Exact dimer ground states of a spin-(3/2, 3/2, ½) chain with one dimer and a lone spin per cell

Each cell n ∈ ℤ has spins aₙ, bₙ and cₙ of lengths 3/2, 3/2 and ½ (ħ = 1), in that order. With Tₙ = aₙ + bₙ,

H = D + λV, D = Σₙ 0.5 Tₙ², V = Σₙ [aₙ·Tₙ₊₁ + bₙ·Tₙ₊₁ + cₙ·Tₙ₊₁ + 2 bₙ₊₁·Tₙ].

Singlets on these dimers have energy 0. Bracket the range −λ₋ ≤ λ ≤ λ₊ in which no state is lower.

Bounds are rounded outwards (lower ones down, upper ones up), but values after ≈ are rounded to the nearest. Percentages come from the printed bounds.

If C is a spin, or a sum of spins, outside a dimer of total spin T, and has length at most ℓ, then −r T²/2 ≤ C·T ≤ ℓ T²/2, with r = 1 for ℓ = ½ and ℓ + 1 otherwise, the triplet being the worst case. H ≥ 0 as long as each dimer's term in D pays for its terms in λV.

For λ > 0, the terms of V, grouped by dimer, obey (aₙ₋₁ + bₙ₋₁ + cₙ₋₁ + bₙ₊₁)·Tₙ + bₙ₊₁·Tₙ ≥ −(6 + 5/2) Tₙ²/2, so λ₊ ≥ 2/17. H is also the sum of the translates of

(1/3) T₁² + (1/6) T₂² + λ[a₁·T₂ + b₁·T₂ + c₁·T₂ + 2 b₂·T₁],

which on a₁…b₂ first turns negative at |λ| = 0.1572 for total spin ½, 0.1797 for 3/2, 0.2515 for 5/2 and 0.3376 for 7/2 (and no sooner for any other), so λ₊ ≥ 0.157.

Any state with ⟨λV⟩ < 0 wins once |λ| > ⟨D⟩/|⟨V⟩|. Trial states that gained little or nothing are left out. As a product state that repeats every two cells, couple a₁ + b₃ (spin 3) with b₂ to total spin 3/2, pointing up, so that, for example, ⟨a₁·b₂⟩ = −3, ⟨aᶻ₁⟩ = 6/5 and ⟨bᶻ₂⟩ = −9/10; point c₁ up and a₂, c₂ down. Per cell this has ⟨D⟩ = 1029/200 and ⟨V⟩ = −444/25, so λ₊ ≤ 343/1184 ≈ 0.2897. The best state of a finite run, with singlets and unpolarized lone spins elsewhere, gives λ₊ ≤ 0.2629 on c₁…b₃ (total spin 0). Matrix-product states of bond dimension χ give λ₊ ≤ 0.9236/4.2932 ≤ 0.2152 (χ = 8), 0.8004/3.8414 ≤ 0.2084 (χ = 16) and 0.8074/3.8987 ≤ 0.2071 (χ = 32). Sharing each term among its copies in a cluster, equally or optimally, gives these lower bounds on λ₊:

best cluster tried of each length | equal shares | optimized | short of 0.2071 by | time
a₁…b₂ | 0.153 | 0.157 | 24% | 0.07 s
a₁…c₂ | 0.153 | 0.157 | 24% | 0.08 s
b₁…b₃ | 0.131 | 0.158 | 24% | 0.7 s
b₁…c₃ | 0.131 | 0.158 | 24% | 3 s

So 0.158 ≤ λ₊ ≤ 0.2071. The lower bound comes from the row b₁…b₃, and the upper from the state with χ = 32, by separate certificates that are not printed.

For λ < 0, the terms of −V, grouped by dimer, obey −(aₙ₋₁ + bₙ₋₁ + cₙ₋₁ + bₙ₊₁)·Tₙ − bₙ₊₁·Tₙ ≥ −(5 + 3/2) Tₙ²/2, so λ₋ ≥ 2/13.

As a product state that repeats every cell, point a₁, b₁, c₁ up. Per cell this has ⟨D⟩ = 6 and ⟨V⟩ = 39/2, so λ₋ ≤ 4/13 ≈ 0.3077. Clusters give these lower bounds on λ₋:

best cluster tried of each length | equal shares | optimized | short of 4/13 by | time
a₁…b₂ | 0.257 | 0.284 | 7.7% | 0.06 s
a₁…c₂ | 0.257 | 0.284 | 7.7% | 0.07 s
a₁…a₃ | 0.257 | 0.284 | 7.7% | 0.5 s
c₁…a₄ | 0.241 | 0.284 | 7.7% | 3 s

So 0.284 ≤ λ₋ ≤ 4/13. The lower bound comes from the row a₁…b₂, by a separate certificate that is not printed.